Building the Kantorovich potential of seven electrons on 7 sites of a Lieb lattice

A finite lattice model has seven electrons, at most two per site. The sites are A (0,0), B (1,0), C (2,0), D (3,0), E (2,1), F (1,2), G (2,2):

  A B C D
      E
    F G

The Coulomb pair energy 100/r is rounded to w = 100, 71, 50, 45, 35, 33 at squared distances r² = 1, 2, 4, 5, 8, 9. A pair on one site has w = 150. The mean occupations are ρ = A 0.6, B 1.2, C 1.2, D 0.8, E 1.4, F 0.8, G 1. A plan is a mixture of configurations (lists of occupied sites) with these means, and V is the least mean repulsion of any plan. No quantum state with these occupations has less.

The pair energies are
    A   B   C   D   E   F   G
A 150 100  50  33  45  45  35
B     150 100  50  71  50  45
C         150 100 100  45  50
D             150  71  35  45
E                 150  71 100
F                     150 100
G                         150

Given any potential u on the sites, call a configuration's repulsion minus its sum of u its net energy. If c is the lowest of the 393 net energies, averaging gives V ≥ c + Σ u_i ρ_i. Start from the Fermi–Amaldi potential, 6/7 of Σ_j w_ij ρ_j, rounded: u = A 369, B 501, C 545, D 422, E 562, F 419, G 464. The lowest is ABCDEFG, with c = 1341 − 369 − 501 − 545 − 422 − 562 − 419 − 464 = −1941, so V ≥ −1941 + 3400.2 = 1459.2.

If every lowest configuration has at most k electrons in a set S, but ρ(S) > k, raising u on S by δ gains δ(ρ(S) − k), until a fuller configuration ties. Each step scans many sets for an S with a large gain. It lists the configurations that are lowest, then one that ties with them soonest and its present net energy.
1. S = CE has ρ = 2.6 but gets 2 from ABCDEFG. ABCDEEF has 3 there, at 1474 − 369 − 501 − 545 − 422 − 562 − 562 − 419 = −1906, so δ = 35. Now u = (369, 501, 580, 422, 597, 419, 464), c = −2011, V ≥ 1480.2.
2. S = BCDEFG has ρ = 6.4 but gets 6 from ABCDEEF, ABCDEFG, ACCDEFG. BBCDEFG has 7 there, at 1499 − 501 − 501 − 580 − 422 − 597 − 419 − 464 = −1985, so δ = 26. Now u = (369, 527, 606, 448, 623, 445, 490), c = −2167, V ≥ 1490.6.
3. S = ABEG has ρ = 4.2 but gets at most 4 from ABCDEEF, ABCDEFG, ACCDEFG, BBCDEFG, BCCDEFG. ABCDEEG has 5 there, at 1532 − 369 − 527 − 606 − 448 − 623 − 623 − 490 = −2154, so δ = 13. Now u = (382, 540, 606, 448, 636, 445, 503), c = −2219, V ≥ 1493.2.
4. S = C has ρ = 1.2 but gets 1 from ABCDEEF, ABCDEEG, ABCDEFG, BBCDEFG. ABCCEFG has 2 there, at 1502 − 382 − 540 − 606 − 606 − 636 − 445 − 503 = −2216, so δ = 3. Now u = (382, 540, 609, 448, 636, 445, 503), c = −2222, V ≥ 1493.8.
5. S = EFG has ρ = 3.2 but gets 3 from ABCCEFG, ABCDEEF, ABCDEEG, ABCDEFG, BBCDEFG. BCDEEFG has 4 there, at 1596 − 540 − 609 − 448 − 636 − 636 − 445 − 503 = −2221, so δ = 1. Now u = (382, 540, 609, 448, 637, 446, 504), c = −2225, V ≥ 1494.

The lowest configurations can now be mixed into ρ, and such a plan attains the bound:
probability | configuration | repulsion | sum of u
0.2 | ABCCEFG | 1502 | 3727
0.2 | ABCDEEG | 1532 | 3757
0.2 | ABCDEFG | 1341 | 3566
0.2 | BBCDEFG | 1499 | 3724
0.2 | BCDEEFG | 1596 | 3821
Hence V = 0.2·1502 + 0.2·1532 + 0.2·1341 + 0.2·1499 + 0.2·1596 = 1494, which is 489.16 below the mean field, ½Σ_ij w_ij ρ_i ρ_j = 1983.16. Relative to that 489.16, the gap was 7.1% initially, 2.8% after step 1, 0.16% after step 3 and 0.041% after step 4.

An error in the potential leaves the bound valid, at this price:
change | a lowest configuration | change in c | change in Σ u_i ρ_i | loss
u_E + 5 | ABCDEEF | −10 | 7 | 3
u_E − 5 | ABCCEFG | 5 | −7 | 2
u_B + 5 | BBCDEFG | −10 | 6 | 4
u_B − 5 | ACCEEFG | 3 | −6 | 3
u_C + 5 | ABCCEFG | −10 | 6 | 4
u_C − 5 | ABCDEEF | 5 | −6 | 1
u_G + 5 | ABCCEFG | −5 | 5 | 0
u_G − 5 | ABCDEEF | 0 | −5 | 5